Ground state of 9 logarithmic charges on the interval (0, 1) beside 2 fixed charges

9 classical unit charges move on the interval (0, 1), with the pair energy −ln|x − x′|. Each also has the energy U(x) = −(1/2) ln|x| − 5 ln|x − 1|, from a charge 1/2 fixed at 0 and a charge 5 fixed at 1. Find the lowest energy E₀, and how close small clusters come to it from below.

Bounds are rounded outwards (lower ones down, upper ones up). Gaps come from the printed bounds.

With the order fixed, every term is convex, so the energy lies above its tangent plane and a stationary point is that sector's minimum. Following Stieltjes, let y = Π(x − x_i). The force on x_i from the other mobile charges is y″/(2y′), and must equal U′ = −(1/2)/x − 5/(x − 1). So (x² − x)y″ + (11x − 1)y′ vanishes at all 9 zeros of y, and is a multiple of y. The leading power fixes the factor as 171.

The operator acts as x ↦ 11x − 1, x² ↦ 24x² − 4x, x³ ↦ 39x³ − 9x², x⁴ ↦ 56x⁴ − 16x³, x⁵ ↦ 75x⁵ − 25x⁴, x⁶ ↦ 96x⁶ − 36x⁵, x⁷ ↦ 119x⁷ − 49x⁶, x⁸ ↦ 144x⁸ − 64x⁷, x⁹ ↦ 171x⁹ − 81x⁸. Matching powers from the top, each coefficient is the one before times −3, −16/13, −49/75, −3/8, −5/23, −4/33, −3/49, −1/40, −1/171, so y is proportional to the shifted Jacobi polynomial 4686825x⁹ − 14060475x⁸ + 17305200x⁷ − 11306064x⁶ + 4239774x⁵ − 921690x⁴ + 111720x³ − 6840x² + 171x − 1, with zeros at 0.008, 0.043, 0.103, 0.186, 0.288, 0.404, 0.529, 0.656, 0.782.

The energy needs only symmetric functions. The discriminant Π(x_i − x_j)² is 2³⁰·3²·5⁻²³·7⁷·11⁻¹⁰·13⁻¹²·17⁷·19⁻⁸·23⁻¹², while |y(0)| = 3⁻¹·5⁻²·11⁻¹·13⁻¹·19⁻¹·23⁻¹ and |y(1)| = 2²·3⁻¹·5⁻¹·17·19⁻¹·23⁻¹. So
E₀ = −25 ln 2 + 4.5 ln 3 + 17.5 ln 5 − 3.5 ln 7 + 5.5 ln 11 + 6.5 ln 13 − 8.5 ln 17 + 9.5 ln 19 + 11.5 ln 23,
which lies between 78.778188 and 78.778189.

Cluster bounds, for comparison. Averaging over all subsets of m charges, E is 72/(m(m − 1)) times the mean energy of a subset in the weaker field tU, with t = (m − 1)/8. The same equation gives a subset's minimum, here for some of the m. The last column is the gap per pair, relative to the unit coupling.
m | t | polynomial | best positions | minimum | factor | lower bound | gap
2 | 1/8 | 57x² − 38x + 1 | 0.027, 0.639 | 1.39866 | 36 | 50.351 | 79%
3 | 1/4 | 1311x³ − 1311x² + 285x − 5 | 0.019, 0.286, 0.695 | 5.23284 | 12 | 62.794 | 44%
4 | 3/8 | 14235x⁴ − 18980x³ + 7410x² − 836x + 11 | 0.015, 0.165, 0.428, 0.725 | 11.43249 | 6 | 68.594 | 28%
6 | 5/8 | … | 0.011, 0.081, 0.208, 0.376, 0.567, 0.758 | 31.05117 | 12/5 | 74.522 | 12%
8 | 7/8 | … | 0.009, 0.051, 0.126, 0.228, 0.353, 0.49, 0.634, 0.776 | 60.41472 | 9/7 | 77.676 | 3.1%